The saturation field of a spin-(3/2, ½) Heisenberg strip with two sites, one hexagon and two heptagons per cell

Each cell n ∈ ℤ has spins aₙ and bₙ of lengths 3/2 and ½ (ħ = 1), and

H = H₀ − h Sᶻ_total, with H₀ = Σₙ [aₙ·bₙ₊₁ + bₙ·aₙ₊₂ + aₙ·aₙ₊₂].

Bracket h_sat, the least h at which the polarized state is a ground state.

Upper bounds are rounded up.

The polarized state has ⟨H₀⟩ = 2 × 3/4 + 9/4 = 3.75 per cell. A magnon (one spin lowered by a step) of momentum k costs an eigenvalue of h + T, where the Hermitian matrix T has

T_aa = −4 + 3 cos 2k, T_bb = −3, T_ab = 0.5√3 (e^(ik) + e^(−2ik)).

With u = cos k, det(h + T) = h² + 6u²h − 10h − 6u³ − 18u² + 4.5u + 19.5. This is h(h − 4) at k = 0 and (h − 3)(h − 1) at k = π. Over all k, the largest root in h occurs at k ≈ 0.526π. Below it a magnon lowers the energy, so h_sat ≥ h₁ ≈ 7.38512.

For each spin let ν = s − Sᶻ and β = S⁺/√(2s). Then, summing the quadratic form over sites, H = const + β†(h + T)β + V, with

V = Σₙ [ν(aₙ)ν(bₙ₊₁) + ν(bₙ)ν(aₙ₊₂) + ν(aₙ)ν(aₙ₊₂) + (h − 4) ν(aₙ)(ν(aₙ) − 1)/3].

Every part is nonnegative at h₁, so h_sat = h₁ exactly.

For comparison, H is the sum of the translates of

K = a₁·b₂ + b₁·a₃ + a₁·a₃ − h[(1/3) (aᶻ₁ + aᶻ₂ + aᶻ₃) + (1/2) (bᶻ₁ + bᶻ₂)],

whose polarized state lies below all its states with 1, 2, 3 and 4 magnons beyond h ≈ 11.0584, 9.551, 8.032 and 6.397 respectively (no larger number needs more than the highest of these), so h_sat ≤ 11.059. Adding to K the best terms that cancel between translates gives 7.38513.

With coupling g on aₙ·aₙ₊₂, the cluster a₁…b₃ confirms each h₁ as h_sat to 0.00001:

g | h₁ | reached at
−1 | 4 | k = 0
0.25 | 4.3773 | k ≈ 0.630π
0.5 | 5.0489 | k ≈ 0.585π
1.5 | 10.2186 | k ≈ 0.511π
2 | 13.1518 | k ≈ 0.506π
3 | 19.0943 | k ≈ 0.502π